Six s and d bosons between the U(5), O(6) and SU(3) limits: the lowest L = 4 level

In the interacting boson model of a nucleus, six bosons occupy one s and five d states. With n_d the number of d bosons, d̃_m = (−1)^m d_(−m) and T_k = [d† × d̃] coupled to rank k,
H = 12 n_d − Q·Q, Q = d†s + s†d̃ − 0.2 (√7/2) T₂,
in units of the quadrupole strength. Bound E, the lowest energy with angular momentum L = 4.

After allowing for any numerical error, bounds are rounded outwards (lower ones down, upper ones up), and gaps come from the printed numbers. In the pair matrices, diagonal elements are rounded down, and the others away from zero.

Q = 0.8 Q′ + 0.2 Q″ mixes generators of O(6) and SU(3), so Q·Q = 0.8 Q′·Q′ + 0.2 Q″·Q″ − 0.28 T₂·T₂. In the labels σ of O(6) and τ of O(5), Q′·Q′ = σ(σ + 4) − τ(τ + 3), while Q″·Q″ = C/2 − 3L(L + 1)/8 with the SU(3) Casimir C = λ² + μ² + λμ + 3λ + 3μ, and T₂·T₂ = [4n_d(n_d + 5) − 4τ(τ + 3) + L(L + 1)]/14. So at L = 4, H = f − 0.8 σ(σ + 4) − 0.1 C, with f = 12.4 n_d + 0.08 n_d² + 0.72 τ(τ + 3) + 1.9, and E is at least the sum of the parts' minima. This L allows τ = 2, 3, 4, 5, 6 with n_d = τ, τ + 2, …, and f is least at n_d = 2, τ = 2. With σ ≤ 6 and C ≤ 12·15 (at λ = 12, μ = 0), E ≥ 34.22 − 48 − 18 ≥ −31.78. The first two parts both conserve τ, and together are tridiagonal in n_d, since σ(σ + 4) = 6·10 − P†P with P = d̃·d̃ − s². At τ = 2 the diagonal is (−4.18, 27.98, 73.58) and the off-diagonal −0.8·(√216, √88), with no eigenvalue below −8.09. Next, τ = 3 has none below 7.51, τ = 4 none below 25.82 and τ = 5 none below 46.70, nor does the remaining τ. So E ≥ −8.09 − 18 ≥ −26.09.

H is also a sum over 15 pairs, once one-body terms are shared among 5 partners. On the pair states (s², d²) of spin 0, (sd, d²) of spin 2 and d² of spin 4, the pair Hamiltonian, rounded so that its lowest eigenvalues can only fall, is [−2, −4.4722; −4.4722, 4.232], [−0.814, 0.7484; 0.7484, 4.402] and 4.332, with lowest eigenvalues ≥ −4.3347, −0.9193 and 4.332. So E ≥ 15·(−4.3347) ≥ −65.03. Fixing ⟨L·L⟩ = 20 gives −35.63. That optimum is no state, since its unrounded moments give ⟨|d†s − s†d̃|²⟩ ≈ −6.5 and ⟨T₃·T₃⟩ ≈ −0.12.

Squares of one-body operators can't be negative, so they can be subtracted from H first, as can any multiple of L·L − 20, which vanishes in this sector. The best choice, rounded, is O₁†·O₁ + 0.67 (L·L − 20), with O₁ = −0.4 d†s + 0.9 s†d̃. The pair matrices become [−1.4267, −2.8622; −2.8622, 11.2333], [−2.0167, 0.7484; 0.7484, 7.3833] and −2.0667, with lowest eigenvalues ≥ −2.0438, −2.076 and −2.0667. So E ≥ 15·(−2.076) ≥ −31.14. Unrounded, the bound is −30.74. Reoptimized, it falls to −35.60 without the squares of rank 2, while any other one kind can be left out to these digits.

The lowest L = 4 states of the three symmetry limits, and diagonalization (29 states), give upper bounds. The relaxations' moments are uncertified.
source | bound on E | ⟨n_d⟩ | ⟨n_d²⟩ | ⟨Q·Q⟩
U(5) vibrator | ≤ −14.17 | 2.00 | 4.00 | 38.18
O(6) γ-soft rotor | ≤ −16.08 | 2.86 | 9.29 | 50.37
SU(3) rotor | ≤ −0.47 | 3.94 | 16.77 | 47.74
diagonalization | ≤ −20.83 | 2.34 | 6.01 | 48.86
with squares (40 ms) | ≥ −30.74 | 1.54 | 6.78 | 49.24
pairs and L·L (20 ms) | ≥ −35.63 | 1.56 | 9.36 | 54.34
So −26.09 ≤ E ≤ −20.83, with the lower bound from the tridiagonal matrices. Relative to the quadrupole energy 48.86, the gaps are 22% for the separate Casimirs, 11% for the tridiagonal bound, 30% for pairs with ⟨L·L⟩ fixed and 20% with squares. Those last two fix only the mean of L·L, and mixing 5/39 of the true L = 12 level into the L = 0 one meets that at the energy (5/39)·64.98 + (34/39)·(−43.19) ≈ −29.32, which no positivity condition could exclude.

Two lower bounds and the upper bound, for even L up to 8:
L | tridiagonal | with squares | E ≤
0 | −50.25 | −43.81 | −43.19
2 | −40.14 | −40.07 | −33.96
4 | −26.09 | −30.74 | −20.83
6 | −8.40 | −16.05 | −4.15
8 | 12.76 | 4.01 | 15.82
E(2) − E(0) lies between 3.12 and 9.85, and the ratio [E(4) − E(0)]/[E(2) − E(0)] between 1.79 and 7.17.